A two-dimensional donor in a 60° sector: Temple and Lehmann bounds

In effective atomic units, H = −½∇² − 1/r acts in the 2D continuum region r < 4, 0 < φ < π/3, with ψ = 0 at r = 4 and ψ = 0 on the flat part of the boundary. Enclose E, the second level with the angular factor sin 3φ. Levels are counted within that sector.

Bounds, including intermediate ones, are rounded outwards (lower ones down, upper ones up). Gaps and percentages come from the printed numbers.

If E < ρ ≤ E₃, the third level, then (H − E)(H − ρ) ≥ 0. That gives Temple's E ≥ ⟨H⟩ − variance/(ρ − ⟨H⟩) whenever ⟨H⟩ < ρ. Removing the wall at r = 4 lowers every level, to the Coulomb level n = 3 + 5/2 = 11/2, so E₃ ≥ −1²/(2·5.5²) ≥ −0.01653. A share 0.088 of the kinetic energy holds −1/r above its level n = 7/2, −(2/49)/0.088. The other 0.912 sees the empty cavity, whose third level exceeds 5.293, so E₃ ≥ 0.912·5.293 − (2/49)/0.088 ≥ 4.363. The tangent 1/r ≤ (23/32)/r² + 8/23 turns the empty cavity's Bessel order 3 into 11/4. That function's third positive zero exceeds 12.67, so E₃ ≥ 12.67²/32 − 8/23 ≥ 4.668. Rounding down, take ρ = 4.6.

The angular factor is an eigenfunction of the angular Laplacian with eigenvalue −9. Put r = 4x and write the radial function as r³ f(x). On 0 < x < 1,
  Hf = [−x f″ − 7f′ − 8f]/(32x).
The measure is x⁷ dx, and f needs f(1) = 0. The first three basis functions are
  f₁ = 1 − x,  Hf₁ = −(1/32)/x + 1/4
  f₂ = x − x²,  Hf₂ = −(7/32)/x + 1/4 + (1/4)x
  f₃ = x² − x³,  Hf₃ = −1/2 + (19/32)x + (1/4)x²
i, j | ⟨fᵢ, fⱼ⟩ | ⟨fᵢ, Hfⱼ⟩ | ⟨Hfᵢ, Hfⱼ⟩
1, 1 | 1/360 | 47/16128 | 247/43008
1, 2 | 1/495 | 3/1280 | 773/129024
2, 2 | 1/660 | 17/8448 | 611/92160
1, 3 | 1/660 | 61/31680 | 1767/286720
2, 3 | 1/858 | 1/576 | 28661/4055040
3, 3 | 1/1092 | 427/274560 | 1567/202752

The 2×2 secular equation 896ε² − 3762ε + 2607 = 0 has roots 0.87557 and 3.3231 (rounded up), so E ≤ 3.3231. Lehmann's vector, which maximizes the Temple bound, is near
  f = 3f₁ − 2f₂ = 3 − 5x + 2x²,
  Hf = (11/32)/x + 1/4 − ½x,
with ⟨H⟩ = 1819/2016 ≈ 0.9023 and variance 0.1119. Subtracting 0.1119/3.698 ≈ 0.0303 gives E ≥ 0.8720.
The 3×3 secular equation 86016ε³ − 901440ε² + 2250326ε − 1336517 = 0 has roots 0.87503, 2.4990 and 7.1060 (rounded up), so E ≤ 2.4990. Lehmann's vector is near
  f = 15f₁ − 36f₂ + 20f₃ = 15 − 51x + 56x² − 20x³,
  Hf = (237/32)/x − 61/4 + (23/8)x + 5x²,
with ⟨H⟩ = 37615/14944 ≈ 2.51706 and variance 0.1459. Subtracting 0.1459/2.083 ≈ 0.07004 gives E ≥ 2.4470.

More polynomials close the gap, which is given relative to Δ = E₃ − E ≈ 2.25:
functions | Ritz upper | Temple with Ritz's vector | Lehmann lower | gap/Δ | seconds
2 | 3.4 | −5.3 | 0.8 | 1.2 | 0.002
3 | 2.499 | 2.350 | 2.453 | 0.020 | 0.003
4 | 2.499 | 2.391 | 2.461 | 0.017 | 0.004
5 | 2.48787 | 2.48261 | 2.48699 | 3.9e-4 | 0.005
7 | 2.487723 | 2.487680 | 2.487712 | 4.9e-6 | 0.008
9 | 2.487722240 | 2.487722118 | 2.487722207 | 1.5e-8 | 0.01

The lower bound that each floor gives, with three functions (the last is min Hψ/ψ for a polynomial with two nodes):
floor | ρ | Lehmann
free atom | −0.01653 | no bound
shared kinetic energy | 4.363 | 2.4456
inverse-square tangent | 4.668 | 2.4551
local energy | 4.73 | 2.4567
At ρ = 4.6, raising the lower bound from 2.453 to 2.487722207 closes 75% of the 3-function gap.

Local-energy bounds on the same level as the outer wall moves:
outer wall's r | lower | upper
2.8 | 5.3790 | 5.3791
3.6 | 3.1323 | 3.1324
4 | 2.4877 | 2.4878
5.2 | 1.3838 | 1.3839